Stark shift of 1-acetylimidazole at 3 kV/cm

Treat 1-acetylimidazole (SMILES CC(=O)n1ccnc1), with the dihedral O–C–N–C(also bonded to H and N) near 0°, as a rigid rotor with principal axes a, b and c, ignoring nuclear spin and any torsion or inversion (whose tunnelling can average away a component of a real dipole). Its calculated dipole (B3LYP/def2-SVPD) is 1.64 D along the a axis and 3.74 D along the b axis. With no angular momentum about the field, a state is a function of the field's direction n = (x, y, z) in the frame (a, b, c). In GHz, with its rounded rotational constants, a coupling of 0.5034 per D·kV/cm and L = −i n×∇ on the unit sphere,

H = 4.96 L_x² + 1.67 L_y² + 1.26 L_z² − 2.48x − 5.65y.

Bound its lowest eigenvalue E, and how well 3 kV/cm orients the dipole. All claims are about this model, not about experiment.

Bounds, including derived ones and any figure marked "at least", are rounded outwards (lower ones down, upper ones up), and the field term's minimum is rounded down. Gaps and percentages come from the printed bounds.

The field term alone gives E ≥ −6.17033. To use the kinetic energy, take Barta's bound E ≥ min Hψ/ψ with ψ = exp(k·n). The linear part of this local energy is (2.93k_x − 2.48)x + (6.22k_y − 5.65)y, when k_z = 0, and the rest is −4.96(n×k)_x² − 1.67(n×k)_y² − 1.26(n×k)_z². Cancelling the linear part, with k ≈ (0.846, 0.908, 0), proves E ≥ −5.29. The better choice k = (0.4, 0.58, 0) has

Hψ/ψ ≈ −1.308x − 2.0424y − 0.4239x² + 0.5846xy − 0.2016y² − 1.9357z².

Add 1.936(x² + y² + z² − 1), which is zero, and complete the squares:

1.512(x + 0.1933y − 0.4325)² + 1.678(y − 0.5333)² + 0.000256z² − 2.696.

Done in exact fractions, this gives E ≥ −2.697.

From above, k = (0.6, 0.76, 0) has |⟨n⟩| = coth 2|k| − 1/(2|k|) = 0.526097, with |k| = 0.968297, and energy (0.526097/0.968297)(1.465·0.6² + 3.11·0.76² − 2.48·0.6 − 5.65·0.76). Hence E ≤ −1.878.

For a convergent ladder, keep the spherical harmonics up to J, and within the rest replace the field term by its minimum, about −6.17033. That lowers H and leaves only shell J + 1 coupled; higher shells lie above 1.26(J + 2)(J + 3) − 6.17033. At J = 0 the coupled levels solve E = −2.48²/[3(−3.240 − E)] − 5.65²/[3(0.050 − E)], the rest of shell 1 lies at 0.460, and the bound is the least of all these.

J | lower | Ritz (upper) | gap/|E| | time
0 | −4.4 | 0 | 231% | 4 ms
1 | −2.01 | −1.76 | 13% | 6 ms
2 | −1.9073 | −1.9025 | 0.25% | 5 ms
3 | −1.906040 | −1.905995 | 0.0024% | 6 ms
4 | −1.9060320 | −1.9060317 | 1.6×10⁻⁵% | 8 ms
5 | −1.9060320 | −1.9060319 | 5.2×10⁻⁶% | 8 ms

So the exponentials miss E by 41% from below and 1.5% from above, and the ladder passes them at J = 1 and J = 2. Second-order perturbation theory, −(2.48²/2.93 + 5.65²/6.22)/3 = −2.410, is too low by at least 0.50. Harmonic libration about the field, with quanta 3.943 and 7.393, gives half their sum less 6.17033, or −0.502, too high by at least 1.4. Taken alone, the dipole along a gives [−0.60961, −0.60960] and the dipole along b gives [−1.4788, −1.4787]; their sum is too low by at least 0.18.

E is concave in the field, and its slope against the relative field is −√(2.48² + 5.65²)⟨cos⟩, for the angle between dipole and field. At 2.97 and 3.03 kV/cm it is at least −1.87424 and −1.93799, against at most −1.90603 midway. So (−1.87424 + 1.90603)/0.01 ≤ √(2.48² + 5.65²)⟨cos⟩ ≤ (−1.90603 + 1.93799)/0.01, and for 1-acetylimidazole ⟨cos⟩ lies in [0.5152, 0.5180]. The last Ritz state has ⟨n⟩ = (0.325, 0.421, 0), uncertified, for a dipole along (0.402, 0.916, 0). The next eigenvalue of this H, 2.93 above E without a field, lies in [2.290287, 2.290288] by the last row's matrices, which is 4.19631 to 4.19632 above it.

Gaps and ratios use the printed bounds unless stated. Intermediate decimals and uncertified values are each rounded from full precision. The comparisons with E use the table's best bounds, which are tighter than the worked exponentials'.